The order of the levels of a potential that changes its power

In the continuum in three dimensions, H = −∇² + V(r) (ħ = 1, mass ½), with V(r) = 0.5√(1 + r⁴). A level's label starts with its number of radial nodes plus one. In what order do the lowest levels come, and how short a proof does each step have?

Bounds are rounded outwards (lower ones down, upper ones up), and each staircase's heights away from the curve that it bounds, sometimes with an extra margin. Gaps between levels come from the printed numbers.

At a fixed energy ε, the reduced radial function obeys w″ = Qw, with Q = ℓ(ℓ + 1)/r² + (V − ε). By Sturm's theorem its zeros count the sector's levels below ε, and raising Q can only remove zeros. So a staircase above Q can prove that one level is below ε, and a staircase below Q that the next is above. The table lists consecutive levels from a validated integration, with the running number of states, not counting spin. It then gives the uncertified kinetic energy, the gap to the next level, between the middles of their intervals and relative to the lower one's kinetic energy, a separating ε, and the fewest steps found for the two staircases, with at most 60 each and round radii.

level | E between | states | ⟨T⟩ | gap | ε | steps
1s | 2.286 and 2.287 | 1 | 1.01 | 133% | 3 | 4 + 3
1p | 3.633 and 3.634 | 4 | 1.73 | 80% | 4.3 | 8 + 3
1d | 5.0159 and 5.0160 | 9 | 2.44 | 2.3% | – | none found
2s | 5.0710 and 5.0711 | 10 | 2.44 | 55% | 5.7 | 7 + 3
1f | 6.4130 and 6.4131 | 17 | 3.16 | 1.2% | – | none found
2p | 6.4503 and 6.4504 | 20 | 3.15 | 43% | 7.1 | 13 + 3
1g | 7.8168 and 7.8169 | 29 | 3.87 | 0.62% | – | none found
2d | 7.8409 and 7.8410 | 34 | 3.86 | 0.94% | – | none found
3s | 7.8770 and 7.8771 | 35 | 3.86 | – | – | –

Three of these pairs of staircases are written out below. On a step of height ±k², let a be k times its length. Then y = w′/w becomes k(y + k tanh a)/(k + y tanh a) for +k², and k(y − k tan a)/(k + y tan a) for −k². w starts at zero, and the last step adds a zero if it's entered with y < −k. A wall is an infinitely high step, which starts w at zero or ends the count. Each row gives the radius where a step ends, its height (proved in interval arithmetic), a, the new y and the zeros so far. The proof itself uses unrounded a and y.

For 1p < 4.3, Q = 2/r² − 4.3 + 0.5√(1 + r⁴), and a staircase above Q must give at least one zero:
r | height | a | y | zeros
0.39 | wall | – | ∞ | 0
0.73 | 9.36 | 1.040 | 3.933 | 0
1.05 | 0.02 | 0.04525 | 1.745 | 0
2 | −1.73 | 1.250 | −0.4427 | 0
2.45 | −0.92 | 0.4316 | −1.123 | 0
2.95 | 0.31 | 0.2784 | −2.149 | 0
4 | 3.85 | 2.060 | 4.143 | 1
∞ | wall | – | – | 1

For 1d > 4.3, Q = 6/r² − 4.3 + 0.5√(1 + r⁴), and a staircase below Q must give no zeros:
r | height | a | y | zeros
1.05 | 1.886 | 1.442 | 1.536 | 0
2.95 | −0.766 | 1.663 | −0.6117 | 0
∞ | 0.769 | – | k ≈ 0.8769 | 0

For 2s < 5.7, Q = 0.5√(1 + r⁴) − 5.7, and a staircase above Q must give at least two zeros:
r | height | a | y | zeros
1.15 | −4.87 | 2.538 | −3.200 | 0
2.2 | −3.22 | 1.884 | 0.3595 | 1
2.55 | −2.41 | 0.5433 | −0.5072 | 1
2.85 | −1.6 | 0.3795 | −1.204 | 1
3.3 | −0.23 | 0.2158 | −2.912 | 1
4.5 | 4.44 | 2.529 | 2.281 | 2
∞ | wall | – | – | 2

For 1f > 5.7, Q = 12/r² − 5.7 + 0.5√(1 + r⁴), and a staircase below Q must give no zeros:
r | height | a | y | zeros
1.35 | 1.923 | 1.872 | 1.454 | 0
3.3 | −0.751 | 1.690 | −0.6678 | 0
∞ | 0.869 | – | k ≈ 0.9322 | 0

For 2p < 7.1, Q = 2/r² − 7.1 + 0.5√(1 + r⁴), and a staircase above Q must give at least two zeros:
r | height | a | y | zeros
0.25 | wall | – | ∞ | 0
0.46 | 25.41 | 1.059 | 6.420 | 0
0.66 | 2.87 | 0.3388 | 3.117 | 0
0.86 | −1.96 | 0.2800 | 1.655 | 0
1.1 | −3.77 | 0.4660 | 0.4749 | 0
1.9 | −4.66 | 1.727 | −35.71 | 0
2.65 | −3.26 | 1.354 | 0.4942 | 1
2.95 | −2.49 | 0.4734 | −0.2707 | 1
3.2 | −1.76 | 0.3317 | −0.7826 | 1
3.5 | −0.79 | 0.2666 | −1.350 | 1
3.9 | 0.66 | 0.3250 | −2.290 | 1
4.8 | 4.52 | 1.913 | 8.180 | 2
∞ | wall | – | – | 2

For 1g > 7.1, Q = 20/r² − 7.1 + 0.5√(1 + r⁴), and a staircase below Q must give no zeros:
r | height | a | y | zeros
1.65 | 1.696 | 2.149 | 1.338 | 0
3.6 | −0.737 | 1.674 | −0.6852 | 0
∞ | 0.942 | – | k ≈ 0.9706 | 0